The critical coupling of a confined well on the line

(a) A particle on the line is kept in |x| < 1, with ∂ψ/∂n = −ψ at |x| = 1. It has H = p² − λv, with ħ = 1 and v = 1 + 3x⁴. Enclose the coupling λ₁ above which it has a negative level.
(b) Enclose the coupling λ₁ above which it has a negative level among odd states. The rest is as in (a).

Bounds are rounded outwards (lower ones down, upper ones up), and β is rounded up. Gaps and percentages come from the rounded numbers as printed.

(a) The lowest state f is even, so work on 0 < x < 1. The wall sets f′(1) = −f(1). Let G invert f ↦ −f″; here Gxⁿ = (n + 3 − xⁿ⁺²)/((n + 1)(n + 2)). Then 1/λ₁ is the top eigenvalue of the positive Birman–Schwinger operator K = Gv. The trace of K is (Gv)(0) = 3/2 + 7/10 = 11/5, so λ₁ ≥ 5/11 > 0.45454.

For f > 0 and g = Kf, −g″ = vf, so Barta's inequality and the Rayleigh quotient of g give inf f/g ≤ λ₁ ≤ ∫vfg/∫vg². Integrals use ∫xⁿ = 1/(n + 1) with the weight.

With f = 1, vf = 1 + 3x⁴ and g = (1/10)h, where h = 22 − 5x² − x⁶.
  (22 − 5x² − x⁶)(f/g − 5/11) = 25x²/11 + 5x⁶/11 ≥ 0
  ∫vfh = 22 − 5/3 + 66/5 − 16/7 − 3/11 = 35776/1155
  ∫vh² = 484 − 220/3 + 1477/5 − 704/7 + 85/9 − 12 + 31/13 + 3/17 = 42151936/69615
So λ₁ ≥ 5/11 > 0.45454 and λ₁ ≤ 10·(35776/1155)/(42151936/69615) < 0.51156.

By the trace, K's other eigenvalues are at most 11/5 − 3622432/1853085 ≤ 0.25 = β. This f has ∫vf² = 1 + 3/5 = 8/5, and Temple's inequality for K gives λ₁ ≥ (∫vfg − β∫vf²)/(∫vg² − β∫vfg) = (17888/5775 − 0.25·(8/5))/(10537984/1740375 − 0.25·(17888/5775)) > 0.51082.

So 0.51082 ≤ λ₁ ≤ 0.51156, a gap of 0.14% of λ₁ itself. Numerically (uncertified) λ₁ ≈ 0.511187. On the same scale the lower bounds 0.45454, 0.45454 and 0.51082 miss it by 11%, 11% and 0.072%, and the upper by 0.073%.

(b) Writing ψ = xf(|x|) makes f a radial function in 3 dimensions, with ∇²f = f″ + 2f′/x and weight x². Below, x stands for |x|. The wall sets f′(1) = −2f(1). Let G invert f ↦ −∇²f; here Gxⁿ = ((n + 4)/2 − xⁿ⁺²)/((n + 2)(n + 3)). The trace of K is (Gv)(0) = 1/3 + 2/7 = 13/21, so λ₁ ≥ 21/13 > 1.6153.

For f > 0 and g = Kf, −∇²g = vf, so Barta's inequality and the Rayleigh quotient of g give inf f/g ≤ λ₁ ≤ ∫vfg/∫vg². Integrals use ∫xⁿ = 1/(n + 3) with the weight.

With f = 1, vf = 1 + 3x⁴ and g = (1/42)h, where h = 26 − 7x² − 3x⁶.
  (26 − 7x² − 3x⁶)(f/g − 21/13) = 147x²/13 + 63x⁶/13 ≥ 0
  ∫vfh = 26/3 − 7/5 + 78/7 − 8/3 − 9/13 = 6848/455
  ∫vh² = 676/3 − 364/5 + 2077/7 − 416/3 + 189/11 − 36 + 9 + 27/19 = 6631424/21945
So λ₁ ≥ 21/13 > 1.6153 and λ₁ ≤ 42·(6848/455)/(6631424/21945) < 2.0919.

By the trace, K's other eigenvalues are at most 13/21 − 673504/1408869 ≤ 0.15 = β. This f has ∫vf² = 1/3 + 3/7 = 16/21, and Temple's inequality for K gives λ₁ ≥ (∫vfg − β∫vf²)/(∫vg² − β∫vfg) = (3424/9555 − 0.15·(16/21))/(1657856/9677745 − 0.15·(3424/9555)) > 2.0761.

So 2.0761 ≤ λ₁ ≤ 2.0919, a gap of 0.76% of λ₁ itself. Numerically (uncertified) λ₁ ≈ 2.08727. On the same scale the lower bounds 1.6153, 1.6153 and 2.0761 miss it by 23%, 23% and 0.54%, and the upper by 0.22%.